4 fermions (2 up, 2 down) with Coulomb and linear forces in 2D

In the 2D continuum (ħ = 1), 4 fermions (2 up, 2 down) have H = Σ pᵢ²/2 + Σ (−1/rᵢⱼ + rᵢⱼ), with 6 pairs. Bound the lowest energy E at zero total momentum.

Final and intermediate bounds are rounded outwards (lower ones down, upper ones up), with their coefficients rounded in the safe direction. Gaps come from the printed numbers.

1. Hall and Post's identity. At zero total momentum Σ pᵢ² = Σ (pᵢ − pⱼ)²/4, so H is 1/2 of a sum over pairs of h = −∇² − 2/r + 2r. Total spin at least 0 makes at least 3·4·2/8 = 3 of the 6 pairs triplets on average, and those are odd in r. Odd levels lie higher, so that least number is the worst case.

2. A Coulomb envelope. Positive powers of r are convex in 1/r, so they lie above their tangents, and −∇² − g/r ≥ −g²/(2ℓ + 1)² at angular momentum ℓ.
Touching at r = 0.2, h ≥ −∇² + 0.8 − 2.08/r ≥ 0.8 − 2.08²/1 ≥ −3.527 for even pairs.
Touching at r = 1, h ≥ −∇² + 4 − 4/r ≥ 4 − 4²/9 ≥ 2.222 for odd pairs.
So E ≥ (3/2)(−3.527) + (3/2)·2.222 ≥ −1.96.

3. Local energies. If φu > 0 and Q = r(h − ε)(φu)/φ ≥ 0, then h ≥ ε at that angular momentum, by Barta's inequality. The polynomial u is the series solution of Q = 0, cut off and rounded down.
Even pairs are lowest at ℓ = 0.
ε = −3.19, φ = exp(−2.7r): Q = −ru″ − (1 − 5.4r)u′ + (0.7 − 4.1r + 2r²)u.
Then u = 1 + 0.7r gives Q ≥ 0.17r − 0.87r² + 1.4r³ ≥ 0, as 0.87² ≤ 4·0.17·1.4.
ε = −3.097, φ = exp(−3.2r): Q = −ru″ − (1 − 6.4r)u′ + (1.2 − 7.143r + 2r²)u.
Then u = 1 + 1.2r + 0.494r² gives Q ≥ 0.001r + 0.3444r² − 1.129r³ + 0.988r⁴ ≥ 0, as 1.129² ≤ 4·0.3444·0.988.
Odd pairs are lowest at ℓ = 1.
ε = 2.4, φ = r·exp(−2r): Q = −ru″ − (3 − 4r)u′ + (4 − 6.4r + 2r²)u.
Then u = 1 + 1.3r gives Q ≥ 0.1 + 4r − 6.32r² + 2.6r³ ≥ 0, as 6.32² ≤ 4·4·2.6.
ε = 2.64, φ = r·exp(−2.3r): Q = −ru″ − (3 − 4.6r)u′ + (4.9 − 7.93r + 2r²)u.
Then u = 1 + 1.63r + 0.944r² gives Q ≥ 0.01 + 0.003r + 2.384r² − 4.226r³ + 1.888r⁴ ≥ 0, as 4.226² ≤ 4·2.384·1.888.
ε = 2.71, φ = r·exp(−2.7r): Q = −ru″ − (3 − 5.4r)u′ + (6.1 − 10r + 2r²)u.
Then u = 1 + 2.03r + 1.66r² + 0.650r³ gives Q ≥ 0.01 + 0.065r + 0.004r² + 1.955r³ − 3.18r⁴ + 1.3r⁵ ≥ 0, as 3.18² ≤ 4·1.955·1.3.
The first polynomials give E ≥ (3/2)(−3.19) + (3/2)·2.4 ≥ −1.19, and the last E ≥ (3/2)(−3.097) + (3/2)·2.71 ≥ −0.59.

4. A trial state. Fill the unit oscillator's orbitals, labelled by right and left circular quanta: (0,0) (1,0) for both spins. The pair distribution follows from the form factors ⟨a|e^(ik·r)|b⟩, quoted without e^(−x/2), where x = k²/2. Each mode contributes the Laguerre polynomial Lₙ(y) on the diagonal, and the squared modulus (m!/n!)y^(n−m)[Lₘ^(n−m)(y)]² between m < n quanta, with y = x/2. The squared form factors between different orbitals are x/2 for (0,0)(1,0).
The diagonal form factors sum to 4 − x, whose square is 16 − 8x + x².
Exchange removes the sum of all squared moduli, 2 + x²/4 (each spin).
Halving the rest, Σ⟨e^(ik·rᵢⱼ)⟩ = (6 − 4x + x²/4)e^(−x). By Fourier transformation, xʲe^(−x) adds to ⟨rˢ⟩ the Gaussian's value times (−s/2)(1 − s/2)…(j − 1 − s/2).
In Σ⟨1/rᵢⱼ⟩ the powers of x count as 1, 1/2, 3/4 times √(π/2), which gives (6 − 2 + 3/16)·√(π/2) ≥ 5.2482.
In Σ⟨rᵢⱼ⟩ the powers of x count as 1, −1/2, −1/4 times √(π/2), which gives (6 + 2 − 1/16)·√(π/2) ≤ 9.9482.
No particle can lose a quantum, so the centre of mass is in its ground state, and the relative motion has the oscillator energy 2 + 3 = 5, half of it kinetic.

5. The upper bound. Stretching that state by t gives ⟨H⟩ ≤ 5/(2t²) − 5.2482/t + 9.9482t. At t = 0.58, E ≤ 4.16.

Result: −0.59 ≤ E ≤ 4.16. Relative to the trial state's kinetic energy, (5/2)/0.58² ≈ 7.43, the gaps are 82.4% (Coulomb envelope), 72.0% (first polynomial) and 63.9% (last polynomial). The pair's numerical solution, which guided each ε, would give −0.40 (uncertified).

Second case. 4 fermions (2 up, 2 down) have H = Σ pᵢ²/2 + Σ (−1/rᵢⱼ + 2rᵢⱼ), with 6 pairs.

1. Hall and Post's identity. At zero total momentum Σ pᵢ² = Σ (pᵢ − pⱼ)²/4, so H is 1/2 of a sum over pairs of h = −∇² − 2/r + 4r. Total spin at least 0 makes at least 3·4·2/8 = 3 of the 6 pairs triplets on average, and those are odd in r.

2. A Coulomb envelope.
Touching at r = 0.2, h ≥ −∇² + 1.6 − 2.16/r ≥ 1.6 − 2.16²/1 ≥ −3.066 for even pairs.
Touching at r = 0.9, h ≥ −∇² + 7.2 − 5.24/r ≥ 7.2 − 5.24²/9 ≥ 4.149 for odd pairs.
So E ≥ (3/2)(−3.066) + (3/2)·4.149 ≥ 1.62.

3. Local energies.
Even pairs are lowest at ℓ = 0.
ε = −2.43, φ = exp(−3r): Q = −ru″ − (1 − 6r)u′ + (1 − 6.57r + 4r²)u.
Then u = 1 + r gives Q ≥ 0.43r − 2.57r² + 4r³ ≥ 0, as 2.57² ≤ 4·0.43·4.
ε = −2.29, φ = exp(−3.6r): Q = −ru″ − (1 − 7.2r)u′ + (1.6 − 10.67r + 4r²)u.
Then u = 1 + 1.6r + 0.85r² gives Q ≥ 0.01r + 0.528r² − 2.67r³ + 3.4r⁴ ≥ 0, as 2.67² ≤ 4·0.528·3.4.
ε = −2.246, φ = exp(−4.1r): Q = −ru″ − (1 − 8.2r)u′ + (2.1 − 14.564r + 4r²)u.
Then u = 1 + 2.1r + 1.766r² + 0.6762r³ gives Q ≥ 0.002r + 0.0008r² + 0.73451r³ − 2.7842r⁴ + 2.7048r⁵ ≥ 0, as 2.7842² ≤ 4·0.73451·2.7048.
Odd pairs are lowest at ℓ = 1.
ε = 4.4, φ = r·exp(−2.2r): Q = −ru″ − (3 − 4.4r)u′ + (4.6 − 9.24r + 4r²)u.
Then u = 1 + 1.5r gives Q ≥ 0.1 + 4.26r − 9.86r² + 6r³ ≥ 0, as 9.86² ≤ 4·4.26·6.
ε = 4.81, φ = r·exp(−2.9r): Q = −ru″ − (3 − 5.8r)u′ + (6.7 − 13.22r + 4r²)u.
Then u = 1 + 2.23r + 1.83r² gives Q ≥ 0.01 + 0.015r + 8.008r² − 15.28r³ + 7.32r⁴ ≥ 0, as 15.28² ≤ 4·8.008·7.32.
ε = 4.92, φ = r·exp(−3.3r): Q = −ru″ − (3 − 6.6r)u′ + (7.9 − 15.81r + 4r²)u.
Then u = 1 + 2.633r + 2.796r² + 1.424r³ gives Q ≥ 0.001 + 0.0005r + 0.00787r² + 5.7720r³ − 11.330r⁴ + 5.696r⁵ ≥ 0, as 11.330² ≤ 4·5.7720·5.696.
The first polynomials give E ≥ (3/2)(−2.43) + (3/2)·4.4 ≥ 2.95, and the last E ≥ (3/2)(−2.246) + (3/2)·4.92 ≥ 4.01.

4. A trial state. As in the last case.

5. The upper bound. Stretching that state by t gives ⟨H⟩ ≤ 5/(2t²) − 5.2482/t + 19.897t. At t = 0.5, E ≤ 9.46.

Result: 4.01 ≤ E ≤ 9.46. Relative to the trial state's kinetic energy, (5/2)/0.5² = 10.0, the gaps are 78.4% (Coulomb envelope), 65.1% (first polynomial) and 54.5% (last polynomial). The pair's numerical solution would give 4.27 (uncertified).